An off-centre donor in a flat parabolic dot

The confinement has ω_x = 4 and ω_y = 4. In effective atomic units and without spin, H = ½p² + 8(x − 2)² + 8y² − 1/r. Enclose E, the lowest level with even parity under y → −y, in the 2D continuum.

Bounds, including intermediate ones, are rounded outwards (lower ones down, upper ones up), and each ε up to which W ≥ 0 is proved is rounded down. Gaps and percentages come from the printed numbers.

Expanded, H = H₀ − 1/r with H₀ = ½p² + 8r² − 32x + 32. Its normal modes have Ω = 4 along x; Ω = 4 along y. So its spectrum in the sector starts at E₀ = 4.

Dropping the harmonic terms leaves the Coulomb level n = 1/2, so E ≥ −2. Giving 0.36p² to the attraction puts its level n = 1/2 at −2/0.72. Then H₀ − 0.36p² starts at 4·√0.28 ≥ 2.1166. Together, E ≥ −0.6612. From above, the trial function e^(−λr) with n, abs(m) = 1/2, 0 has ⟨H⟩ = 0.5λ² − 2λ + 32 + 12/λ², and λ = 2.9 gives E ≤ 31.8319.

To prove E ≥ ε, show that H − ε has no negative eigenvalue. For a share t of the kinetic energy, write H − ε = [t(p² + λ²)/2 − 1/r] + W. The bracket is diagonal in the Sturmians, which are Coulomb functions with the common exponent λ and ⟨1/r⟩ = 1. Its entries are tλn − 1, with n = radial nodes + |m| + ½, so only the first few are negative. If W ≥ 0, then W ≥ WP(PWP)⁻¹PW for any projector P (Aronszajn), and with P on a few Sturmians that leaves a finite matrix. For one function φ, with w = ⟨s, Wφ⟩ on each Sturmian s, the determinant changes sign, so that one negative eigenvalue is lifted, if ⟨φ, Wφ⟩ + Σw²/(tλn − 1) < 0. Sturmians left out of a table have w = 0.

Take t = 0.28, λ = 3.5 and ε = 1.6. Then H₀ − 0.14p² starts at 4·√0.72 ≥ 3.3941. That is at least ε + tλ²/2 = 3.315, so W ≥ 0. For the single Sturmian φ with n, abs(m) = 1/2, 0,
  Wφ = [1.26/r + 24.275 + 8r² − 32x]φ.
The table has each operator's element between s and φ at λ = 1. By scaling, w is their sum with the weights 24.275/3.5 ≈ 6.9357, 8/3.5³ ≈ 0.18659 and −32/3.5² ≈ −2.6122, plus 1.26 for s = φ.
s (n, abs(m)) | overlap | r² | x | w | tλn − 1 | w²/(tλn − 1)
1/2, 0 | 1/2 | 3/4 | 0 | 4.868 | −0.51 | −46.47
3/2, 0 | −1/2 | −9/4 | 0 | −3.888 | 0.47 | 32.16
3/2, 1 | 0 | 0 | 3/4 | −1.959 | 0.47 | 8.165
5/2, 0 | 0 | 9/4 | 0 | 0.4198 | 1.45 | 0.1215
5/2, 1 | 0 | 0 | −√3/4 | 1.131 | 1.45 | 0.8822
7/2, 0 | 0 | −3/4 | 0 | −0.1399 | 2.43 | 0.0081
The last column and ⟨φ, Wφ⟩ = 4.868 add up to −0.27 < 0. That lifts the bracket's only negative entry, so E ≥ 1.6.

Now P takes all Sturmians with n ≤ N. The upper bound is Rayleigh–Ritz's in the same shells, with its own λ, and both are checked in interval arithmetic.
N | functions | λ | t | lower | upper | gap/binding | seconds, given λ
1/2 | 1 | 3.5 | 0.28 | 1.6 | 32 | 60 | 0.02
3/2 | 3 | 4 | 0.13 | 2.6 | 20 | 34 | 0.02
5/2 | 6 | 4 | 0.085 | 3.14 | 11.4 | 16 | 0.02
9/2 | 15 | 4 | 0.0562 | 3.43 | 5.9 | 4.8 | 0.02
13/2 | 28 | 4 | 0.0522 | 3.476 | 4.30 | 1.6 | 0.02
19/2 | 55 | 4 | 0.0511 | 3.4876 | 3.581 | 0.18 | 0.03
27/2 | 105 | 5 | 0.03519 | 3.48911 | 3.4923 | 0.0062 | 0.1
39/2 | 210 | 8 | 0.01502 | 3.489206 | 3.4892368 | 6.0e-5 | 0.4
55/2 | 406 | 8 | 0.01501 | 3.48922805 | 3.48922829 | 4.7e-7 | 0.9
The binding energy obeys 0.51077171 ≤ E₀ − E ≤ 0.51077195, and relative gaps use its lower end. The earlier lower bounds fall short of the best upper one by 1070% (free atom), 813% (shared kinetic energy) and 370% (one-function projection).

Keeping only the lowest angular momenta, at N = 39/2 and the same λ, with t searched afresh:
max abs(m) | its weight in ψ at N = 55/2 (uncertified) | lower | upper
0 | 0.1444 | 1.1 | 32
1 | 0.2699 | 2.2 | 18
2 | 0.2204 | 2.77 | 9.6
3 | 0.1581 | 3.04 | 6.5
4 | 0.1002 | 3.21 | 5.0

At N = 39/2 and λ = 8, a small t leaves more Sturmians with tλn < 1, and a large t makes W ≥ 0 fail sooner:
t | 1/(tλ) | W ≥ 0 is proved up to ε = | lower
0.002 | 62.5 | 3.9319 | none found
0.004 | 31.3 | 3.8639 | none found
0.008 | 15.6 | 3.7279 | 3.4854
0.01502 | 8.32 | 3.489206 | 3.489206
0.03 | 4.17 | 2.9795 | 2.979

The best Ritz function's moments (uncertified), with the first trial's in brackets, are ⟨1/r⟩ ≈ 0.513 (5.80), ⟨x²⟩ ≈ 4.06 (0.0892), ⟨y²⟩ ≈ 0.124 (0.0892) and ⟨x⟩ ≈ 1.98 (0).

Other levels, bounded the same way:
sector | level | lower | upper | level − E ≥ | ≤
odd in y | 1 | 7.50611 | 7.50612 | 4.01688 | 4.01690

Varying a factor on the confining frequencies:
factor | E₀ | binding at least | at most
0.3 | 1.2 | 0.74538 | 0.74539
0.7 | 2.8 | 0.51791 | 0.51792
1 | 4 | 0.51077 | 0.51078
1.4 | 5.6 | 0.50700 | 0.50703